A particle in a polyiamond of 17 triangles

·· ▲A ·· ·· ·· ·· ··
▲B ▼C ▲D ▼E ▲F ▼G ▲H
▼I ▲J ▼K ▲L ▼M ▲N ··
·· ▼O ▲P ▼Q ·· ·· ··

These equilateral triangles of side 1 are joined along their common edges. Bound the lowest eigenvalue λ₁ of the continuum −∇² with hard walls. Which corners limit the accuracy?

Bounds are rounded outwards (lower ones down, upper ones up), and the tabulated levels μ are rounded down. Gaps come from the printed bounds.

The area is 17√3/4, so Faber–Krahn gives λ₁ ≥ 2.468. Along the three lattice directions, chord lengths ℓ are at most (4, 3, 3) in D; (3, 3, 3) in J, K and L; (4, 3, 2) in B, C, E and F. Each chord costs at least π²/ℓ², |∇ψ|² is 2/3 of the three squared derivatives' sum, and no triangle, listed or not, has a smaller Σ1/ℓ² than the first, so λ₁ ≥ (2π²/3)(1/16 + 1/9 + 1/9) ≥ 1.873.

Crouzeix–Raviart functions are linear on each triangle and match only at edge midpoints. Their lowest level μ obeys μu = 16u − 4s, where s sums u over the other edges of an edge's two triangles. By Collatz–Wielandt, the largest s/u for any positive u on the 19 inner edges bounds μ from below:

edge | u | s | s/u ≤
AC | 30 | 36 + 64 = 100 | 3.334
BC | 36 | 30 + 24 + 64 = 118 | 3.278
BI | 24 | 36 + 44 = 80 | 3.334
CD | 64 | 30 + 36 + 59 + 87 = 212 | 3.313
DE | 59 | 64 + 87 + 45 = 196 | 3.323
DK | 87 | 64 + 59 + 79 + 88 = 290 | 3.334
EF | 45 | 59 + 34 + 57 = 150 | 3.334
FG | 34 | 45 + 57 + 11 = 113 | 3.324
FM | 57 | 45 + 34 + 72 + 39 = 190 | 3.334
GH | 11 | 34 | 3.091
IJ | 44 | 24 + 79 + 43 = 146 | 3.319
JK | 79 | 87 + 44 + 43 + 88 = 262 | 3.317
JO | 43 | 44 + 79 + 20 = 143 | 3.326
KL | 88 | 87 + 79 + 72 + 55 = 293 | 3.330
LM | 72 | 57 + 88 + 55 + 39 = 239 | 3.320
LQ | 55 | 88 + 72 + 23 = 183 | 3.328
MN | 39 | 57 + 72 = 129 | 3.308
OP | 20 | 43 + 23 = 66 | 3.300
PQ | 23 | 55 + 20 = 75 | 3.261

So μ ≥ 16 − 4×10/3 = 8/3, from AC, BI, DK, EF and FM. Liu's bound 1/λ₁ ≤ 1/μ + (0.1893h)² allows for what such functions miss on triangles of side h. With h = 1 it gives λ₁ ≥ 2.434. From above, take a continuous piecewise linear ψ with these values on the lattice with h = 1/2, where dots lie on the wall:

         ·
       ·   ·
     ·   4   ·   ·   ·   ·   ·
   ·   8  13  12   9   4   1   ·
 ·   7  16  20  17  10   ·   ·   ·
   ·  11  19  20  13   5   ·
     ·  11  15  11   ·   ·   ·
       ·   7   7   ·
         ·   ·   ·

With Σψ² = 3226 and Σψψ′ = 7826 over neighbouring pairs, λ₁ ≤ 32(9678 − 7826)/(9678 + 7826) ≤ 3.386. On finer meshes, the same two methods give:

h | edges | μ | lower | upper | gap/upper | time
1/2 | 89 | 2.985 | 2.907 | 3.380 | 14% | 10 ms
1/4 | 382 | 3.0788 | 3.057 | 3.203 | 4.6% | 20 ms
1/8 | 1580 | 3.1105 | 3.105 | 3.152 | 1.5% | 40 ms
1/16 | 6424 | 3.1214 | 3.120 | 3.136 | 0.51% | 0.3 s (also bounding λ₂ to λ₅)

The finest mesh also proves λ₂ ≥ ρ = 7. For a normalized trial state u of energy Λ < ρ and a field σ with div σ = −Λu, let η² = ∫|σ − ∇u|². Lehmann–Goerisch gives 1/λ₁ ≤ 1/Λ + ρη²/(Λ²(ρ − Λ)).

degree | triangles | η² | lower | upper Λ | gap/upper | time
2 | 68 | 0.024 | 3.102 | 3.1457 | 1.4% | 20 ms
4 | 68 | 0.00485 | 3.1220 | 3.1308 | 0.28% | 20 ms
2 | 136, graded | 0.0048 | 3.1235 | 3.1322 | 0.28% | 20 ms
4 | 204, graded | 2.5×10⁻⁵ | 3.127688 | 3.127734 | 0.0015% | 30 ms

At a corner of angle θ, ψ grows as r to the power 180°/θ. With degree 4 and no grading, the small triangles that touch singular corners hold these shares of η²:

corner shared by | angle | exponent | share
FGHMN | 300° | 3/5 | 52.1%
LMNQ | 240° | 3/4 | 24.3%
ACDE | 240° | 3/4 | 22.8%
BI | 120° | 3/2 | 0.2%
PQ | 120° | 3/2 | 0.2%
OP | 120° | 3/2 | 0.2%
GH | 120° | 3/2 | <0.1%

The rest of the mesh holds 0.2%.